C⁵⁺ beside a point charge of −1 at a separation of 0.2: a moment bootstrap for the energy, and which identities to add

An electron moves around two fixed point charges on the z axis: A, of charge 6, at z = −0.1, and B, of charge −1, at z = 0.1. Its distances are a from A and b from B. E is the ground-state energy. In atomic units, without the constant Coulomb energy between A and B,
  H = −∇²/2 + V, with V = 1/b − 6/a.
A large variational calculation gives E ≈ −14.1563 (computed), and the continuum starts at 0. The task is to prove a lower bound without a basis set.

Use the prolate spheroidal coordinates λ = 5(a + b) and μ = 5(a − b), and let p = λ² − μ², so that λ ≥ 1, −1 ≤ μ ≤ 1 and V = 70μ/p − 50λ/p. The lowest state is unique and has no nodes, so it is a function of λ and μ. With Δ = ∇²,
  |∇λ|² = 100(λ² − 1)/p, |∇μ|² = 100(1 − μ²)/p, ∇λ·∇μ = 0, Δλ = 200λ/p, Δμ = −200μ/p.

Let ψ be the lowest state, ⟨X⟩ the mean of X with weight |ψ|², and g = ∇ ln ψ. For any function f, ⟨f(H − E)⟩ = 0, which after integrating by parts reads
  ⟨f|g|²/2 + f(V − E) − Δf/4⟩ = 0.
For any vector field Y, integrating by parts gives
  ⟨Y·g + div Y/2⟩ = 0,
where div(h∇v) = ∇h·∇v + hΔv. Here Y and ∇f must stay bounded near the charges, have no jumps, and grow at most like a power, so that no boundary term is left. The bootstrap keeps a few of these identities, forgets that they come from a wave function, and allows any probability distribution of the configuration and of g that satisfies them. The bound is the lowest energy of any allowed distribution. An identity that this distribution already satisfies can't improve it alone. One that it violates may not either, if other distributions tie with it. To prove a bound, add the identities with multipliers, so that f and Y become sums. Completing the square in g gives
  ⟨f(V − E) − Δf/4 + div Y/2 − |Y|²/(2f)⟩ ≤ 0, provided that f ≥ 0.
So if the function in these brackets is nowhere negative with E₀ in place of E, then (E − E₀)⟨f⟩ ≥ 0, and E ≥ E₀. “Proved” means that this was verified rigorously for all configurations by Bernstein subdivision. Proved bounds are rounded down, and the gaps and their percentages come from the bounds and E as printed. Limits are for ε → 0⁺, and a vanishing probability can still add to a mean that is large there. The distributions are rounded, so they meet even the kept identities only to within about 3% of their terms.

Each round scans a list of 28 simple identities for single additions, taking each f with its matching Y. It also looks for groups, by adding all the identities up to some degree and, if they gain, dropping the least useful in turn. It sets aside additions that gain too little, are numerically doubtful, or would bring more than 6 new identities or 17 in all. Of the rest it keeps the one with the largest estimate of ln(old gap/new gap)/(n + 1), even if another has a better bound. Here n is the number of identities added, and the gap is to the computed E. Any other additions shown are picked afterwards, and only if their bounds are worse and don't nearly tie. The tests on the distributions also come afterwards, and play no part in the choice.

Start with (1) and (2):
  (1) f = 1: ⟨|g|²⟩/2 + 70⟨μ/p⟩ − 50⟨λ/p⟩ − E = 0.
  (2) Y = ∇λ: ⟨∇λ·g⟩ + 100⟨λ/p⟩ = 0.
With f = 1 and Y = 1.2∇λ, E ≥ −72 is proved, which leaves a gap of 58 to the computed E.
The allowed distribution with the lowest energy is about this one (computed), which no wave function has:
  probability 1 at λ = 1/ε + 1, μ = 0 (far away, in the midplane), with g = −1.2∇λ
  probability 2.4ε at λ = 1, μ = ε − 1 (at A), with g = −1.2∇λ

Round 1. Some of the candidate identities, tested on this distribution with E = −72:
  (3) f = λ: ⟨λ|g|²⟩/2 − 50⟨λ/p⟩ − 50⟨λ²/p⟩ + 70⟨λμ/p⟩ − E⟨λ⟩ = 0.
    Here the left side tends to +∞.
  (4) Y = λ∇λ: ⟨λ∇λ·g⟩ + 150⟨λ²/p⟩ − 50⟨1/p⟩ = 0.
    Here the left side tends to −∞.
  (5) Y = μ∇μ: ⟨μ∇μ·g⟩ + 50⟨1/p⟩ − 150⟨μ²/p⟩ = 0.
    Here the left side is 0 + 60 − 180 ≈ −120.
  (6) Y = ∇μ: ⟨∇μ·g⟩ − 100⟨μ/p⟩ = 0.
    Here the left side is 0 + 120 ≈ 120.
  (7) Y = μ∇λ: ⟨μ∇λ·g⟩ + 100⟨λμ/p⟩ = 0.
    Here the left side is 0 − 120 ≈ −120.
Adding identities to those kept so far would give (computed):
  (3) and (4): E ≥ −48
  (5): E ≥ −28
  (6): E ≥ −16
  (7): no gain (meaning under about 1% of what is left to gain)
Keep (6). With f = 1 and Y = 0.564∇λ + 0.65∇μ, E ≥ −15.93 is proved, which leaves a gap of 1.8.
The allowed distribution with the lowest energy is about this one (computed), which no wave function has:
  probability 0.7 at λ = 1/ε + 1, μ = 0 (far away, in the midplane), with g = −0.564∇λ − 0.65∇μ
  probability 0.3 at λ = 1, μ = −0.49 (between A and B, 0.051 from A), with g = −0.564∇λ − 0.65∇μ

Round 2. Some of the candidate identities, tested on this distribution with E = −15.93:
  (8) Y = λ∇μ: ⟨λ∇μ·g⟩ − 100⟨λμ/p⟩ = 0.
    Here the left side is −19.5 + 19.3 ≈ −0.2.
  (9) f = μ: ⟨μ|g|²⟩/2 + 50⟨μ/p⟩ − 50⟨λμ/p⟩ + 70⟨μ²/p⟩ − E⟨μ⟩ = 0.
    Here the left side is −3.11 − 9.67 + 9.67 + 6.64 − 2.34 ≈ 1.19.
  (7) as above.
    Here the left side is 0 − 19.3 ≈ −19.3.
  (3) as above.
    Here the left side tends to +∞.
  (10) Y = λμ∇μ: ⟨λμ∇μ·g⟩ + 50⟨λ/p⟩ − 150⟨λμ²/p⟩ = 0.
    Here the left side is 9.6 + 19.7 − 14.2 ≈ 15.1.
Adding identities to those kept so far would give (computed):
  (8): no gain
  (7) and (9): E ≥ −15.50
  (3): E ≥ −14.73
  (10): E ≥ −15.52
Keep (3). With f = 1 + 0.014λ and Y = 0.589∇λ + 0.66∇μ, E ≥ −14.73 is proved, which leaves a gap of 0.57.
The allowed distribution with the lowest energy is about this one (computed), which no wave function has:
  probability 0.83 at λ = 3.45, μ = −0.73 (0.27 from A), with g = −0.562∇λ − 0.63∇μ
  probability 0.17 at λ = 1, μ = −0.39 (between A and B, 0.061 from A), with g = −0.581∇λ − 0.651∇μ

Round 3. Some of the candidate identities, tested on this distribution with E = −14.73:
  (11) Y = λμ∇λ: ⟨λμ∇λ·g⟩ + 150⟨λ²μ/p⟩ − 50⟨μ/p⟩ = 0.
    Here the left side is 113 − 107 + 7 ≈ 13.
  (7) as above.
    Here the left side is 32.7 − 26.2 ≈ 6.5.
  (5) as above.
    Here the left side is 5.9 + 13.7 − 10.4 ≈ 9.2.
  (9) as above.
    Here the left side is −11.1 − 6.6 + 13.1 + 4.9 − 9.9 ≈ −9.6.
Adding identities to those kept so far would give (computed):
  (11): E ≥ −14.71
  (5): E ≥ −14.52
  (7) and (9): E ≥ −14.40
Keep (7) and (9). Leaving one of them out would give, for example (computed):
  (7) alone: E ≥ −14.70
  (9) alone: E ≥ −14.52
With f = 1 + 0.013λ − 0.06μ and Y = (0.5815 − 0.024μ)∇λ + 0.6586∇μ, E ≥ −14.41 is proved, which leaves a gap of 0.25.
The allowed distribution with the lowest energy is about this one (computed), which no wave function has:
  probability 0.45 at λ = 3.05, μ = −1 (on the axis, 0.21 from A), with g = −0.551∇λ − 0.599∇μ
  probability 0.4 at λ = 3.83, μ = 0.23 (0.36 from B), with g = −0.556∇λ − 0.636∇μ
  probability 0.15 at λ = 1, μ = −0.16 (between A and B, 0.084 from A), with g = −0.572∇λ − 0.644∇μ
  probability 0.075ε at λ = 1, μ = ε − 1 (at A), with g = −0.564∇λ − 0.614∇μ

Round 4. Some of the candidate identities, tested on this distribution with E = −14.41:
  (10) as above.
    Here the left side is 0.09 + 23.1 − 31.8 ≈ −8.6.
  (12) f = λ²: ⟨λ²|g|²⟩/2 + 50⟨1/p⟩ − 150⟨λ²/p⟩ − 50⟨λ³/p⟩ + 70⟨λ²μ/p⟩ − E⟨λ²⟩ = 0.
    Here the left side is 159 + 14 − 165 − 163 − 33 + 147 ≈ −41.
  (13) Y = λ²∇λ: ⟨λ²∇λ·g⟩ + 200⟨λ³/p⟩ − 100⟨λ/p⟩ = 0.
    Here the left side is −536 + 653 − 46 ≈ 71.
  (14) f = μ²: ⟨μ²|g|²⟩/2 − 50⟨1/p⟩ + 150⟨μ²/p⟩ − 50⟨λμ²/p⟩ + 70⟨μ³/p⟩ − E⟨μ²⟩ = 0.
    Here the left side is 7.2 − 13.7 + 14.6 − 10.6 − 6.4 + 6.8 ≈ −2.1.
  (15) Y = μ²∇λ: ⟨μ²∇λ·g⟩ + 100⟨λμ²/p⟩ = 0.
    Here the left side is −25.9 + 21.2 ≈ −4.7.
  (5) as above.
    Here the left side is 1.2 + 13.7 − 14.6 ≈ 0.3.
  (4) as above.
    Here the left side is −155 + 165 − 14 ≈ −4.
Adding identities to those kept so far would give (computed):
  (10): E ≥ −14.393
  (12) and (13): no gain
  (14) and (15): E ≥ −14.324
  (5): no gain
  (4): E ≥ −14.396
Keep (14) and (15). Leaving one of them out would give, for example (computed):
  (14) alone: no gain
  (15) alone: E ≥ −14.397
With f = 1 + 0.0123λ − 0.052μ − 0.02μ² and Y = (0.5781 − 0.023μ − 0.014μ²)∇λ + 0.668∇μ, E ≥ −14.33 is proved, which leaves a gap of 0.17.
The allowed distribution with the lowest energy is about this one (computed), which no wave function has:
  probability 0.563 at λ = 3.14, μ = −0.77 (0.24 from A), with g = −0.551∇λ − 0.626∇μ
  probability 0.32 at λ = 3.64, μ = 0.23 (0.34 from B), with g = −0.554∇λ − 0.647∇μ
  probability 0.062 at λ = 1, μ = −0.7 (between A and B, 0.030 from A), with g = −0.565∇λ − 0.643∇μ
  probability 0.055 at λ = 1, μ = 0.33 (between A and B, 0.067 from B), with g = −0.573∇λ − 0.673∇μ

Round 5. Some of the candidate identities, tested on this distribution with E = −14.33:
  (8) as above.
    Here the left side is −18.0 + 19.1 ≈ 1.1.
  (12) as above.
    Here the left side is 155 + 13 − 166 − 162 − 32 + 142 ≈ −50.
  (5) as above.
    Here the left side is 2.4 + 13.4 − 15.5 ≈ 0.3.
  (16) Y = μ²∇μ: ⟨μ²∇μ·g⟩ + 100⟨μ/p⟩ − 200⟨μ³/p⟩ = 0.
    Here the left side is −3.4 − 10.6 + 13.4 ≈ −0.6.
  (10) as above.
    Here the left side is 4.1 + 23.1 − 27.6 ≈ −0.4.
  (17) f = λ³: ⟨λ³|g|²⟩/2 + 150⟨λ/p⟩ − 300⟨λ³/p⟩ − 50⟨λ⁴/p⟩ + 70⟨λ³μ/p⟩ − E⟨λ³⟩ = 0.
    Here the left side is 514 + 69 − 970 − 517 − 87 + 473 ≈ −518.
Adding identities to those kept so far would give (computed):
  (5): no gain
  (16): E ≥ −14.322
  (10): no gain
  (8), (12) and (17): E ≥ −14.203
  (8): E ≥ −14.319
Keep (8), (12) and (17). Leaving one of them out would give, for example (computed):
  (8) and (12) alone: E ≥ −14.319
  (8) and (17) alone: E ≥ −14.319
With f = 1 + 0.04348λ − 0.0567μ − 0.0067λ² − 0.019μ² + 0.0004λ³ and Y = (0.59682 − 0.034μ − 0.008μ²)∇λ + (0.65576 + 0.018λ)∇μ, E ≥ −14.205 is proved, which leaves a gap of 0.049.
The allowed distribution with the lowest energy is about this one (computed), which no wave function has:
  probability 0.477 at λ = 2.35, μ = −0.71 (0.16 from A), with g = −0.56∇λ − 0.634∇μ
  probability 0.27 at λ = 2.77, μ = 0.27 (0.25 from B), with g = −0.553∇λ − 0.665∇μ
  probability 0.13 at λ = 6.31, μ = −0.82 (0.55 from A), with g = −0.542∇λ − 0.674∇μ
  probability 0.051 at λ = 5.84, μ = 0.24 (0.56 from B), with g = −0.539∇λ − 0.698∇μ
  probability 0.039 at λ = 1, μ = 0.34 (between A and B, 0.066 from B), with g = −0.575∇λ − 0.663∇μ
  probability 0.033 at λ = 1, μ = −0.74 (between A and B, 0.026 from A), with g = −0.578∇λ − 0.63∇μ

Round 6. Some of the candidate identities, tested on this distribution with E = −14.205:
  (13) as above.
    Here the left side is −603 + 648 − 47 ≈ −2.
  (18) Y = μ³∇μ: ⟨μ³∇μ·g⟩ + 150⟨μ²/p⟩ − 250⟨μ⁴/p⟩ = 0.
    Here the left side is 1.8 + 14.7 − 12.1 ≈ 4.4.
  (11) as above.
    Here the left side is 62.8 − 65.1 + 5.0 ≈ 2.7.
  (4) as above.
    Here the left side is −153 + 165 − 13 ≈ −1.
Adding identities to those kept so far would give (computed):
  (13): no gain
  (18): E ≥ −14.193
  (11): no gain
  (4): E ≥ −14.202
Keep (18). With f = 1 + 0.0434λ − 0.0499μ − 0.0067λ² − 0.0245μ² + 0.0004λ³ and Y = (0.5963 − 0.0302μ − 0.011μ²)∇λ + (0.6597 + 0.018λ + 0.003μ³)∇μ, E ≥ −14.195 is proved, which leaves a gap of 0.039.
One more round was tried, but did not end in a better proved bound.

With 12 identities, the gap is 0.067% of the first one, and 0.27% of the binding energy.